A Delsarte–Yudin test of the axes through an eigenspace embedding of the point graph of a generalized hexagon of order (2, 2) as a ground state of 1/r² on ℝP²⁶

N = 63 undirected axes in ℝ²⁷ act as classical particles. Two at an angle θ have the distance r = sin θ. The energy E sums 1/r² over all 1953 pairs, and E₀ is its minimum. The candidate is the axes through the vertices of the point graph of a generalized hexagon of order (2, 2), which is distance-regular with intersection array {6, 4, 4; 1, 1, 3}, projected on the eigenspace −1 of its adjacency matrix and normalized.

Bounds are rounded outwards (lower ones down, upper ones up). Unlike other decimals, differences from a bound (also as percentages) use its printed value.

A vertex has 6, 24, 32 others at graph distances 1, 2, 3. The eigenvalue equation for the inner products t_i at distance i reads 6t₁ = −1, 1 + t₁ + 4t₂ = −t₁, t₁ + t₂ + 4t₃ = −t₂, so they are −1/6, −1/6, 1/8. Their squares sum to 7/3 over all vertices, which confirms the dimension 63/(7/3) = 27. For axes these inner products are squared.

With t = cos²θ, a pair has f(t) = 1/(1 − t). The zonal polynomials of ℝP²⁶ are P₁ = (27t − 1)/26, P₂ = (899t² − 174t + 3)/728, P₃ = (2387t³ − 1023t² + 93t − 1)/1456, … Decimals are calculated from unrounded values, and then rounded.
t | partners n | f | P₁ | P₂ | P₃
1/64 | 32 | 64/63 | −37/1664 | 293/425984 | 7957/54525952
1/36 | 30 | 36/35 | −1/104 | −211/134784 | 5633/9704448
So E/N = ½ Σ n f = 1996/63. The candidate's structure factors S_k = 1 + Σ n P_k are S₁ = 0, S₂ = 350455/359424, S₃ = 1.0221, so it's a 1-design. Any configuration's S_k are sums of squares, and for h = Σ c_k P_k,
2E/N = 63c₀ − h(1) + Σ n (f − h) + Σ_(k≥1) c_k S_k.
A bound needs h ≤ f and c₁, c₂, … ≥ 0.

Interpolating f at its own 1/64, 1/64, 1/36, 1/36 gives Newton coefficients 64/63, 4096/3969, 16384/15435, 65536/60025, and h = 1.0415331 + 1.1950781 P₁ + 1.1863045 P₂ + 0.66597315 P₃. It proves E₀/N ≥ 30.7638, and misses the candidate by (c₂S₂ + c₃S₃)/2 ≈ 0.919.

With S₁ = 0 the 62 partners have the mean t = 2/93, so Jensen's inequality suggests a tangent there. At t = 2/93, f = 93/91 and f′ = 8649/8281, so the tangent is h = 1984/1911 + (1922/1911) P₁. The slack f − h = (8649/8281)(t − 2/93)²/(1 − t) is nonnegative on [0, 1). Hence E₀/N ≥ (63c₀ − h(1))/2 = (63 × 1984/1911 − 186/91)/2, and
31.68131 ≤ E₀/N ≤ 31.68254.

These bounds differ by 0.00123, which is 0.20% of the 0.609 saved over random positions. Of the slack, 48.1% comes from t = 1/64 and 51.9% from t = 1/36. The best of 34 numerical descents stops 0.00050 per particle above the candidate, so its optimality is left open here.